Weighted clusters for the spin-1/2 J–Q model on the kagome lattice with centred triangles, J = (1, 1), Q = 1

Spins 1/2 sit on the infinite kagome lattice with centred triangles. Its 2D cell has five sites (A1 to A3, B1, B2), and A2(0,1) is A2 shifted by (0,1) cells. Each cell's twelve bonds form two symmetry classes:
class 1, J₁ = 1: A1–A2, A1–A2(0,1), A1–A3, A1–A3(−1,1), A2–A3, A2–A3(−1,0) (making a connected net)
class 2, J₂ = 1: A1–B1, A1–B2(0,1), A2–B1, A2–B2, A3–B1, A3–B2(1,0) (spokes, making a connected net)
H = Σ J Sᵢ·Sⱼ − Q Σ R counts each bond once, with Q = 1 and ħ = 1. Each cell has a term R on the rings A1–A2–A3–B1, A1–A2–B1–A3, A1–A2(0,1)–A3(−1,1)–B2(0,1), A1–A2(0,1)–B2(0,1)–A3(−1,1), A1–A3(−1,1)–A2(0,1)–B2(0,1) and A1–A3–A2–B1. On a ring 1–2–3–4, R = Π₁₂Π₃₄ + Π₁₄Π₂₃, with the singlet projector Πᵢⱼ = 1/4 − Sᵢ·Sⱼ. Bound the ground-state energy per site, e.

Bounds are rounded outwards (lower ones down, upper ones up), and a tiny safety margin can shift even round values. Unless stated otherwise, gaps and percentages come from the printed numbers.

Let c₁, c₂ be the means of ⟨S·S⟩ over each class and r that of ⟨R⟩ over the rings. Then e = 1.2 c₁ + 1.2 c₂ − 1.2 r. One bond has S·S = −3/4, 1/4 at total spin 0, 1, with levels −0.75, 0.25. R lies between 0 and 3/2. Term by term, e ≥ −(12/5) × 0.75 − (6/5) × 1.5 = −3.6000.

Any state bounds e from above. These repeat a unit along the given cell vectors, perhaps with commuting or disjoint gates on top, so that interval arithmetic can evaluate them on the infinite lattice.
optimized unit | repeated by | e ≤
five unentangled spins | (1,0) (0,1) | −0.6 + 10⁻⁶
one 15-site cluster | (1,1) (1,−2) | −1.0567
one 15-site cluster joined by three 4-site gates | (1,0) (1,−3) | −1.0875

For Anderson's cluster bound, spread one cell's total couplings, 6 for c₁, 6 for c₂ and −6 for r, over the matching terms in a cluster, to make an operator W. Averaged over its symmetry copies, ⟨W⟩ = 5e in the ground state, so e ≥ λ/5 for its lowest eigenvalue λ. The weights can be tuned, and other terms added with weights that cancel over equivalent places, since neither changes that average. These are five of 42 clusters tried with tuned weights, each the best trade-off of bound and simplicity in its size range, except V, picked as a weaker contrast:
I, A1 with five of its six neighbours: A1, B1, A2, A3, B2(0,1), A2(0,1)
II, A1 with its six neighbours: A1, B1, B2(0,1), A2, A3, A2(0,1), A3(−1,1)
III, B1 with its three neighbours and seven further sites: B1, A1, A2, A3, B2, B2(1,0), A2(1,0), A3(−1,0), A1(0,−1), A1(1,−1), B2(0,1)
IV, A1 with its six neighbours and six further sites: A1, B1, A2, A3, B2(0,1), A2(0,1), A3(−1,1), B1(−1,1), A2(−1,1), A1(−1,1), B2, A3(−1,0), A1(0,−1)
V, B1 with its three neighbours and nine further sites: B1, A1, A2, A3, B2, B2(1,0), B2(0,1), A1(0,−1), A2(1,0), A2(0,1), A3(−1,0), A1(1,−1), A3(−1,1)

The table has certified lower bounds on e, with the number of free weights in brackets. The gap is from a row's best bound to the best trial state's energy, relative to 0.9375, that state's depth below the infinite-temperature energy −0.15.
cluster | sites | bonds by class | equal weights | tuned weights | added pair terms | added four-site terms | gap | seconds
I | 6 | 4+5 | −1.7855 | −1.4662 (7) | −1.4644 (9) | −1.4086 (25) | 34% | 0.1
II | 7 | 6+6 | −1.4001 | −1.2676 (2) | none free | −1.2672 (3) | 19% | <0.1
III | 11 | 9+10 | −1.4545 | −1.2585 (10) | −1.2575 (20) | not run | 18% | 0.7
IV | 13 | 12+12 | −1.3712 | −1.2442 (11) | −1.2385 (28) | not run | 16% | 3
V | 13 | 12+12 | −1.4483 | −1.2513 (5) | −1.2511 (6) | −1.2489 (30) | 17% | 6
On IV, tuned weights close 45% of the gap from −1.3712 and added pair terms 2.0%.

Number the sites of IV from 1 to 13. Each row's terms share its weight evenly.
for | terms | equal weight | mean in a ground state of that W | tuned weight
c₁ | 1–3, 1–7 | 1 | −0.384 | 3.27
c₁ | 1–4, 1–6 | 1 | 0.000 | 0.65
c₁ | 3–4, 6–7 | 1 | 0.000 | 0.07
c₁ | 3–12, 7–9 | 1 | −0.178 | 1.39
c₁ | 3–13, 7–10 | 1 | −0.300 | 1.39
c₁ | 9–10, 12–13 | 1 | −0.132 | −0.77
c₂ | 1–2, 1–5 | 1 | 0.000 | 2.65
c₂ | 2–3, 5–7 | 1 | 0.000 | 1.99
c₂ | 2–4, 5–6 | 1 | −0.750 | −0.62
c₂ | 3–11, 7–8 | 1 | −0.102 | 2.3
c₂ | 8–9, 11–12 | 1 | −0.388 | −0.16
c₂ | 8–10, 11–13 | 1 | −0.230 | −0.16
r | 1–3–2–4, 1–3–4–2, 1–4–3–2, 1–6–5–7, 1–6–7–5, 1–7–6–5 | −3 | 0.634 | −4.21
r | 10–7–9–8, 10–9–7–8, 10–9–8–7, 13–3–11–12, 13–3–12–11, 13–12–3–11 | −3 | 0.830 | −1.79
Equal weights let c₂ be −0.750 on 2–4 but 0.000 on the equivalent 2–3. Tuning gives these two terms the weights −0.31 and 1.0, and both means become −0.224 in a mixture of the tuned W's lowest states. For total Sᶻ = 3/2, 5/2, 7/2, 9/2, 11/2, W's lowest levels are −6.2210, −6.2210, −6.2210, −3.9914, −1.2769, and no other sector goes below the least of them. With these rounded weights, interval Cholesky factorization proves W ≥ −6.2210, so e ≥ −1.2442.

That optimum still tells apart operators that the lattice makes equivalent. Added terms equalize the sets (a), (b) and (c) in turn, each the best of up to four tried, using eleven of the 17 further free weights.
set | added terms | mean just before its turn | weight
(a) | S·S on 2–9, 5–12 | −0.026 | −0.001
(a) | S·S on 3–8, 7–11 | 0.056 | 0.024
(a) | S·S on 8–12, 9–11 | −0.019 | −0.023
(b) | S·S on 1–8, 1–11 | 0.075 | −0.001
(b) | S·S on 2–6, 4–5 | 0.041 | −0.431
(b) | S·S on 2–7, 3–5 | 0.057 | 0.539
(b) | S·S on 2–12, 5–9 | 0.060 | 0.009
(b) | S·S on 2–13, 5–10 | 0.023 | −0.08
(b) | S·S on 4–11, 6–8 | 0.024 | −0.036
(c) | S·S on 1–9, 1–12 | −0.002 | 0.11
(c) | S·S on 3–7 | −0.022 | 0.27
(c) | S·S on 4–6 | −0.100 | −0.338
(c) | S·S on 4–13, 6–10 | −0.010 | −0.045
(c) | S·S on 9–12 | 0.052 | 0.003
The 14 earlier weights are now 3.538, 0.922, 0.153, 1.116, 1.128, −0.857, 2.947, 1.831, −0.167, 1.965, −0.312, −0.264, −4.093, −1.907. With this rounding, W ≥ −6.1969, so e ≥ −1.2394, a gain of 0.0048. With unrounded weights, the three steps bring 16%, 15% and 69% of the gain. The table's −1.2385 comes from a separate certificate, with all 28 free weights tuned to seven decimals.

The best lower bound is the table's entry for IV with added pair terms, whose certificate isn't printed. So −1.2385 ≤ e ≤ −1.0875, which is 0.4875 to 0.6385 below the unentangled state's −0.6. Diagonalizing 20 sites with periods (2,−2) (1,1) gives an uncertified −1.1744.
uncertified mean | optimum of cluster IV | best trial state | difference × coefficient in e
c₁ | −0.1542 | −0.1291 | 0.0301
c₂ | −0.2188 | −0.2019 | 0.0203
r | 0.6590 | 0.5753 | 0.1004
The last column adds up to 0.1508, which differs from cluster IV's gap of 0.1510 owing to rounding.

Retuning cluster IV, without added terms, at other values of Q gives these bounds, beside its uncertified means:
Q | e ≥ | c₁ | c₂ | r
0.25 | −0.6508 | −0.15 | −0.23 | 0.66
0.5 | −0.8480 | −0.15 | −0.23 | 0.66
0.75 | −1.0459 | −0.15 | −0.23 | 0.66
1.25 | −1.4428 | −0.15 | −0.22 | 0.66
1.5 | −1.6416 | −0.15 | −0.22 | 0.66
2 | −2.0396 | −0.15 | −0.22 | 0.66
Used as a trial state at another Q, the original ground state has energy e + (−1.2 r)(Q − 1), which can't be below that row's bound. Since e ≤ −1.0875, Q = 2 gives r ≤ (−2.0396 + 1.0875)/(−1.2) ≤ 0.794 and Q = 0.25 gives r ≥ (−0.6508 + 1.0875)/0.9 ≥ 0.485.